Conditions for an energy difference from 2-RDM bounds: two C–H σ bonds and one C–Se σ bond of methaneselenol with its C–H5 bond stretched to 2.30 Å

Methaneselenol (CH₄Se, SMILES C[SeH]), with its C–H5 bond stretched from 1.09 to 2.30 Å. Bond lengths in Å: C–Se 1.96; C–H4 1.09. We keep 6 electrons in 6 localized RHF/def2-SVP orbitals, and freeze the other 38. Filled in the mean field: 1 = σ(C–H4), 2 = σ(C–Se), 3 = σ(C–H5). Empty: 4 = σ*(C–H5), 5 = σ*(C–Se), 6 = σ*(C–H4).

H = Σ h_pq E_pq + ½ Σ (pq|rs)(E_pq E_rs − δ_qr E_ps), where E_pq = a_p†a_q + b_p†b_q, and a and b annihilate up and down electrons. Our bounds are for this finite model, defined by these rounded integrals, with h_pq = h_qp, (pq|rs) = (qp|rs) = (rs|pq) and all others zero. Repulsion integrals under 12 were replaced by their mean field. All energies are in millihartree.
h11 = −2792, h22 = −2562, h33 = −1939, h44 = −1997, h55 = −1862, h66 = −1890, h12 = −156, h13 = −39, h14 = −34, h15 = −51, h16 = −245, h23 = −45, h24 = −33, h25 = −397, h26 = −54, h34 = −417, h35 = −31, h36 = −32, h45 = 29, h46 = 1, h56 = −14
(11|11) = 709, (11|22) = 383, (11|33) = 306, (11|44) = 372, (11|55) = 369, (11|66) = 638, (22|22) = 576, (22|33) = 290, (22|44) = 344, (22|55) = 484, (22|66) = 379, (33|33) = 418, (33|44) = 420, (33|55) = 272, (33|66) = 300, (44|44) = 464, (44|55) = 328, (44|66) = 365, (55|55) = 455, (55|66) = 366, (66|66) = 631
(12|12) = 16, (13|13) = 14, (14|14) = 24, (15|15) = 18, (16|16) = 151, (23|23) = 14, (24|24) = 17, (25|25) = 121, (26|26) = 17, (34|34) = 158, (45|45) = 19, (46|46) = 19, (56|56) = 18
(11|12) = 17, (11|25) = 110, (11|26) = 27, (11|34) = 128, (11|36) = 22, (11|45) = −30, (22|12) = 23, (22|15) = 26, (22|16) = 78, (22|25) = 63, (22|34) = 109, (22|35) = 23, (22|46) = −18, (33|13) = 16, (33|14) = 17, (33|16) = 51, (33|23) = 21, (33|24) = 17, (33|25) = 64, (33|34) = −25, (44|13) = 13, (44|14) = 14, (44|16) = 80, (44|23) = 19, (44|24) = 13, (44|25) = 92, (44|34) = 19, (55|12) = 16, (55|15) = 18, (55|16) = 79, (55|25) = 54, (55|34) = 103, (55|35) = 18, (55|45) = −12, (55|46) = −13, (66|25) = 112, (66|26) = 20, (66|34) = 125, (66|36) = 19, (66|45) = −25
(12|15) = 14, (12|26) = 12, (12|56) = 12, (13|14) = 18, (13|16) = 12, (13|46) = 12, (14|46) = 18, (15|56) = 15, (16|25) = 45, (16|34) = 42, (23|24) = 14, (23|25) = 15, (24|45) = 15, (25|34) = 49, (26|56) = 15, (34|35) = 12, (34|45) = −16, (36|46) = 13

Let Δ be the energy of the lowest doublet with 7 electrons less that of the lowest singlet with 6, which is the energy of attaching an electron within these orbitals. The difference of two lower bounds only estimates Δ. A rigorous window takes each lower bound against the other state's upper bound, so its width is the sum of the two gaps. Which conditions narrow it? The variational 2-RDM (two-electron reduced density matrix) lower bound, or bootstrap, is a semidefinite program. Its unknowns are the one- and two-body moments (expectation values), and it minimizes ⟨H⟩ under conditions that the true state meets. The moments that it finds, the minimizer, need not be those of any state. They can be taken real, and averaged over spin rotations. For an open shell, averaging over rotations makes the program smaller but the bound weaker. We start with the sum rules ⟨N⟩ = 6, ⟨E_pq N⟩ = 6⟨E_pq⟩ and ⟨S²⟩ = 0 for the singlet, or ⟨N⟩ = 7, ⟨E_pq N⟩ = 7⟨E_pq⟩ and ⟨S²⟩ = ¾ for the doublet, and with ⟨O†O⟩ ≥ 0 for every O that removes two electrons (the P condition), adds two (Q) or moves one (G). At each step we try further conditions, going on to larger ones, up to a limit, if none gains much. We shortlist them by their results, and from that list keep for both states the cheapest that narrows the window at least half as much as the best. Where a cost differs between the states we give the larger.

For orbital 1, say, α1 = a1†a1, β1 = b1†b1, α1′ = 1 − α1, n1 = E11, m1 = 2 − n1, q1 = n1 − 1, S1 is its spin, and z1, s1 and d1 project on zero, single and double occupation. Numbers are computed in floating point unless they are called proved. Proved bounds are rounded outwards. Unproved energies and gains can be off by 1 in their last digit, as we round them so that they add up. Working uses the printed numbers, an expectation value given without working uses the unrounded moments, and a 0 may be a small number rounded.

The upper bounds come from trial states. Their main configurations are given as the number of electrons in each orbital, with their weights rounded down.
With 6 electrons, the lowest singlet eigenvector is at −9149.384, with 222000 86.1%, 220200 10.9%, 202020 0.81%, 022002 0.62%, 221100 0.28%, 211110 0.23%.
With 7 electrons, the lowest doublet eigenvector is at −9053.515, with 222100 88.3%, 222010 5.2%, 212110 2.2%, 122101 0.69%, 202120 0.63%, 022102 0.58%.
They put Δ at 95.869.

Step 1. P, Q and G leave gaps of 3.802 and 5.353. So the difference of the two lower bounds has an error of −1.551, and the window on Δ has width 9.155.

We look at the singlet. We show a few of the moments, rounded, in units of 10⁻⁴. We mostly pick ones that differ a lot from the trial state's, or that a test below depends on.
moment | meaning | trial state | minimizer
z1 | σ(C–H4) empty | 75 | 95
m2m3 | holes in σ(C–Se) times holes in σ(C–H5) | 90 | 292
m3n5 | holes in σ(C–H5) times electrons in σ*(C–Se) | 130 | 348
n4n5 | electrons in σ*(C–H5) times electrons in σ*(C–Se) | 110 | 309
E61² | a pair from σ(C–H4) to σ*(C–H4) | −1697 | −1782
E31E64 | electrons from σ(C–H4) to σ(C–H5) and from σ*(C–H5) to σ*(C–H4) | −239 | −536
E52E43 | electrons from σ(C–Se) to σ*(C–Se) and from σ(C–H5) to σ*(C–H5) | −936 | −1169
Against the trial state, the minimizer changes the terms of H that move no electrons by +5.31. Among the others, it saves most on moving two electrons from σ(C–Se) and σ(C–H5) to σ*(C–H5) and σ*(C–Se) (−2.28), then a pair from σ(C–H4) to σ*(C–H4) (−1.29), then a pair from σ(C–Se) to σ*(C–Se) (−0.88).
With K = n4 + n5 + n6 electrons excited, ⟨K(K − 1)⟩/⟨K⟩ would be 1 for double excitations alone. It is 1.07 in the trial state and 1.32 in the minimizer, whose excitations come in larger bunches.

To find the numbered tests, we scan thousands of simple inequalities at the minimizer, and pick a few that it breaks, favouring short ones with a large estimated gain. For contrast, we sometimes add one that it meets.

Erdahl's T2 condition is ⟨O†O + OO†⟩ ≥ 0 for any sum O of products of a creator followed by two annihilators. The three-body terms cancel.
(1) This tests the amplitude for moving two electrons from σ(C–H4) and σ*(C–H5) to σ(C–H5) and σ*(C–H4) with the T2 operators u = b1†a1a6, v = b1†a3a4 and w = b3†a1a4, writing (u,v) for ⟨u†v + vu†⟩.
(u,u) = ⟨α1β1′α6 + α1′β1α6′⟩ = ⟨α1′ − α1′β1′ − α1′α6 + β1′α6⟩ = 110 − 95 − 105 + 92 = 2
(v,v) = ⟨β1′α3α4 + β1α3′α4′⟩ = ⟨α3′ − β1′α3′ + β1′α4 − α3′α4⟩ = 1199 − 48 + 48 − 1188 = 11
(w,w) = ⟨α1β3′α4 + α1′β3α4′⟩ = ⟨α1′ − α1′β3′ − α1′α4 + β3′α4⟩ = 110 − 48 − 41 + 1164 = 1185
(u,v) = ⟨a1†a6†a4a3⟩ = 0
(u,w) = ⟨−a6†b3†b1a4⟩ = 116
(v,w) = ⟨−a3†b3†b1a1⟩ = −76
For O = 12u − 4v − w, (O,O) = 144(2) + 16(11) + 1185 − 96(0) − 24(116) + 8(−76) = −1743, which is impossible. The trial state gives 880. Mixing in 1743/2623 ≈ 66% of the trial state would repair it, so alone it can close at most that much of the gap.

We look at the doublet.
moment | meaning | trial state | minimizer
d6 | σ*(C–H4) doubly occupied | 68 | 91
z1 | σ(C–H4) empty | 67 | 92
n5n6 | electrons in σ*(C–Se) times electrons in σ*(C–H4) | 40 | 188
S2·S4 | spin correlation of σ(C–Se) and σ*(C–H5) | 45 | 91
E43² | a pair from σ(C–H5) to σ*(C–H5) | −188 | −321
Against the trial state, the minimizer changes the terms of H that move no electrons by +7.04. Among the others, it saves most on moving a pair from σ(C–H5) to σ*(C–H5) (−2.11), then a pair from σ(C–H4) to σ*(C–H4) (−1.79), then a pair from σ(C–Se) to σ*(C–Se) (−1.72).

(2) W = 3 S1·S6 − 5 S1·S4 vanishes unless σ(C–H4) has an unpaired electron. If only orbital 6 has one too, W ≥ −9/4, and if only 4 has, W ≥ −5/4. If both have, W is −½ in the quartet and −3 or 4 in the doublets. So W ≥ −3 s1.
⟨3 s1 + 3 S1·S6 − 5 S1·S4⟩ = 3(98) + 3(−62) − 5(40) = −92, which is impossible. The trial state gives 65. So alone it can close at most 92/157 ≈ 59% of the gap.

(3) This tests the amplitude for moving an electron from σ*(C–H5) to σ*(C–H4) with the T2 operators u = b6†a1a6, v = b6†a1a4 and w = b4†a4a6.
(u,u) = ⟨α1α6β6′ + α1′α6′β6⟩ = ⟨α6 − α1′α6 + α1′β6 − α6β6⟩ = 173 − 134 + 92 − 91 = 40
(v,v) = ⟨α1α4β6′ + α1′α4′β6⟩ = ⟨α4 − α1′α4 + α1′β6 − α4β6⟩ = 4721 − 56 + 92 − 87 = 4670
(w,w) = ⟨α4β4′α6 + α4′β4α6′⟩ = ⟨β4 − α4β4 + α4α6 − β4α6⟩ = 4721 − 88 + 50 − 87 = 4596
(u,v) = ⟨a6†a4 − a6†a4α1′ − a6†a4β6⟩ = 406 − 7 − (−3) = 402
(u,w) = ⟨−a4†b6†b4a1⟩ = 290
(v,w) = ⟨a6†b6†b4a1⟩ = 15
For O = 20u − 2v − w, (O,O) = 400(40) + 4(4670) + 4596 − 80(402) − 40(290) + 4(15) = −4424, which is impossible. The trial state gives 3727. So alone it can close at most 4424/8151 ≈ 54% of the gap.

T1 is like T2, but for products of three annihilators. T2′ extends T2 by letting each of its two squares add its own single annihilators, on any of the same orbitals, to O. Braces limit O to some orbitals. Three sets in braces give the orbitals for each of O's three factors. Doublet or quartet limits O to that spin. We can ask that a few orbitals have a positive reduced density matrix, with only the electron numbers and spins that the other orbitals can complete. Its higher moments are new unknowns, shared with any other condition on those orbitals.
A condition's cost is its number of Lagrange multipliers: one for an equation or inequality, and r(r + 1)/2 for each spin block with r rows, which makes 2034 for P, Q and G. Its gain is the rise in the bound when we add it and solve again.
To search for good orbitals for a type of condition, we estimate the gains of many choices for one state, solve with up to three of the most promising, and list the best for that state. Other candidates may just take the orbitals of a numbered test. In all we solve with 27 conditions, and list 12. From a long list like this one we also drop some at random, but never the best of all for that state.
condition | cost | singlet's gain | doublet's gain | error | width
(1) alone | 1 | 0.181 | 0.000 | −1.732 | 8.974
(3) alone | 1 | 0.000 | 0.181 | −1.370 | 8.974
(2) alone | 1 | 0.005 | 0.065 | −1.491 | 9.085
quartet T2 on {1,4,6} | 45 | 0.121 | 0.553 | −1.119 | 8.481
density matrix of {1,4,6} | 105 | 0.289 | 1.081 | −0.759 | 7.785
(3) for every choice of orbitals | 120 | 0.000 | 0.181 | −1.370 | 8.974
(2) for every choice of orbitals | 120 | 0.006 | 0.079 | −1.478 | 9.070
doublet T2 on {2,5}†{3,4}{2,3,4} | 136 | 0.405 | 0.000 | −1.956 | 8.750
T1 on {1,4,6}{1,4,6}{3,4,6} | 163 | 0.610 | 0.775 | −1.386 | 7.770
T1 on {1,3,4,6} | 220 | 0.843 | 0.848 | −1.546 | 7.464
T2′ on {1,4,6}†{1,6}{4,6} | 423 | 0.124 | 0.980 | −0.695 | 8.051
T1 on {1,6}{2,4,6}{1,2,3,4} | 480 | 0.962 | 1.336 | −1.177 | 6.857
We keep the density matrix of {1,4,6}, and the gaps become 3.513 and 4.272.

Step 2. The doublet has the larger gap.
moment | meaning | trial state | minimizer
z2 | σ(C–Se) empty | 68 | 83
S2·S4 | spin correlation of σ(C–Se) and σ*(C–H5) | 45 | 92
S4·S5 | spin correlation of σ*(C–H5) and σ*(C–Se) | −67 | −122
E43² | a pair from σ(C–H5) to σ*(C–H5) | −188 | −314
E52² | a pair from σ(C–Se) to σ*(C–Se) | −1538 | −1666

The negative eigenvalues of the whole T1 matrix, over spin orbitals, add up to −853 in those units, with most weight on products of the orbitals 245 (10%), 146 (9%), 126 (8%) and 136 (5%). Those of T2 add up to −4301, led by 5†16 (4%), 4†16 (3%), 2†24 (3%) and 1†16 (3%).

(4) The spin of σ*(C–H5) can couple to σ(C–Se) only while that holds one electron, and S2·S4 is −¾ in a singlet and ¼ in a triplet. So S2·S4 ≤ ¼ s2.
⟨¼ s2 − S2·S4⟩ = ¼(326) − 92 = −10.5, which is impossible. The trial state gives 34. So alone it can close at most 10.5/44.5 ≈ 24% of the gap.

We solve with 26 conditions, and list 10.
condition | cost | singlet's gain | doublet's gain | error | width
(4) alone | 1 | 0.000 | 0.013 | −0.746 | 7.772
quartet T2 on {2,4,5} | 45 | 0.163 | 0.075 | −0.847 | 7.547
T2′ on {1,2} | 81 | 0.000 | 0.000 | −0.759 | 7.785
doublet T2 on {2,5}†{1,6}{1,4,6} | 136 | 0.013 | 0.134 | −0.638 | 7.638
T1 on {2,3}{3,4,5}{2,4,5,6} | 480 | 1.012 | 0.439 | −1.332 | 6.334
T2 on {1,3,4,5}†{1,6}{4,6} | 484 | 0.290 | 0.278 | −0.771 | 7.217
density matrix of {2,4,5,6} | 860 | 0.712 | 1.244 | −0.227 | 5.829
T1 on {1,3,4,5,6} | 875 | 1.220 | 0.997 | −0.982 | 5.568
T2′ on {1,3,4,5,6}†{1,4}{1,6} | 1155 | 0.436 | 0.556 | −0.639 | 6.793
doublet T2 on {1,2,3,4,5,6}†{2,5}{2,4,5} | 1176 | 0.288 | 0.442 | −0.605 | 7.055
We keep T1 on {2,3}{3,4,5}{2,4,5,6}, and the gaps become 2.501 and 3.833. The window is narrower, but the two errors cancel less well than before.

Step 3. The doublet has the larger gap.
moment | meaning | trial state | minimizer
m1n5 | holes in σ(C–H4) times electrons in σ*(C–Se) | 48 | 160
n5n6 | electrons in σ*(C–Se) times electrons in σ*(C–H4) | 40 | 168
S4·S5 | spin correlation of σ*(C–H5) and σ*(C–Se) | −67 | −125
E52 | an electron from σ(C–Se) to σ*(C–Se) | −1869 | −1874
E43² | a pair from σ(C–H5) to σ*(C–H5) | −188 | −292

(5) X = m3 − q4, or 3 less the electrons in σ(C–H5) and σ*(C–H5), takes integer values, so X² ≥ X.
⟨X⟩ = ⟨m3 − q4⟩ = 150 − (−533) = 683
⟨X²⟩ = ⟨1 + m3 + 2 z3 − s4 − 2 m3q4⟩ = 10000 + 150 + 2(36) − 9266 − 2(130) = 696
⟨½X(X − 1)⟩ = ½(696) − ½(683) = 6.5, so it holds. The trial state gives 20.

We solve with 14 conditions, and list 6.
condition | cost | singlet's gain | doublet's gain | error | width
density matrix of {3,4} | 15 | 0.000 | 0.000 | −1.332 | 6.334
quartet T2 on {1,3,4,6} | 300 | 0.558 | 0.182 | −1.708 | 5.594
quartet T2 on {1,4,5,6} | 300 | 0.089 | 0.271 | −1.150 | 5.974
doublet T2 on {1,3,4,5,6}†{1,6}{1,4,6} | 820 | 0.275 | 0.321 | −1.286 | 5.738
T1 on {1,6}{2,4,6}{1,2,3,4,5} | 925 | 0.956 | 1.175 | −1.113 | 4.203
T2 on {1,3,4,5}†{1,6}{2,4,6} | 1200 | 0.292 | 0.401 | −1.223 | 5.641
We keep T1 on {1,6}{2,4,6}{1,2,3,4,5}, and the gaps become 1.545 and 2.658.

Step 4. The doublet has the larger gap.
moment | meaning | trial state | minimizer
n5n6 | electrons in σ*(C–Se) times electrons in σ*(C–H4) | 40 | 103
S2·S4 | spin correlation of σ(C–Se) and σ*(C–H5) | 45 | 66
S4·S5 | spin correlation of σ*(C–H5) and σ*(C–Se) | −67 | −110
E43² | a pair from σ(C–H5) to σ*(C–H5) | −188 | −290
E52² | a pair from σ(C–Se) to σ*(C–Se) | −1538 | −1636

We solve with 21 conditions, and list 9.
condition | cost | singlet's gain | doublet's gain | error | width
quartet T2 on {2,3,4,5} | 300 | 0.052 | 0.153 | −1.012 | 3.998
T2 on {2,4,5}†{2,5}{2,4,5} | 345 | 0.002 | 0.075 | −1.040 | 4.126
T1 on {5,6}{2,4,5,6}{1,2,3,4,6} | 1008 | 0.100 | 0.244 | −0.969 | 3.859
doublet T2 on {1,2,4,5}†{3,4}{2,3,4,5} | 1176 | 0.035 | 0.196 | −0.952 | 3.972
T2 on {1,3,4,5}†{1,3}{3,4,6} | 1200 | 0.075 | 0.003 | −1.185 | 4.125
all of T1 | 2695 | 0.666 | 0.906 | −0.873 | 2.631
doublet T2 on {1,2,3,4,5}†{3,4,5}{2,3,4,5} | 2850 | 0.138 | 0.384 | −0.867 | 3.681
T2′ on {2,3,4,5} | 2928 | 0.089 | 0.397 | −0.805 | 3.717
T2 on {1,2,3,4,5}†{2,3,4}{3,4,5} | 2950 | 0.165 | 0.371 | −0.907 | 3.667
We keep all of T1, and the gaps become 0.879 and 1.752.

In one more step we find no promising test that differs much from the earlier ones. We solve with 13 conditions, but the one that we would keep narrows the window by only 7%. We stop without it.

For comparison, P, Q and G would leave 0.885 and 1.841 with all of T1 at a cost of 2695, or 0.110 and 0.159 with all of T2′ at a cost of 30201.

For the member of the multiplet with Sz = S, which S₊ annihilates, instead of the average over rotations, P, Q and G alone would cost 5772 and leave an energy gap of 2.220 for the doublet.

For the conditions that we kept, the Lagrange multipliers write H as a constant plus terms with nonnegative expectation values (a sum-of-squares certificate, too long to print). Rounding them and the trial states, checking in exact arithmetic and rounding the result outwards proves −9150.264 ≤ E(singlet) ≤ −9149.384 and −9055.268 ≤ E(doublet) ≤ −9053.515.
So 94.116 ≤ Δ ≤ 96.749.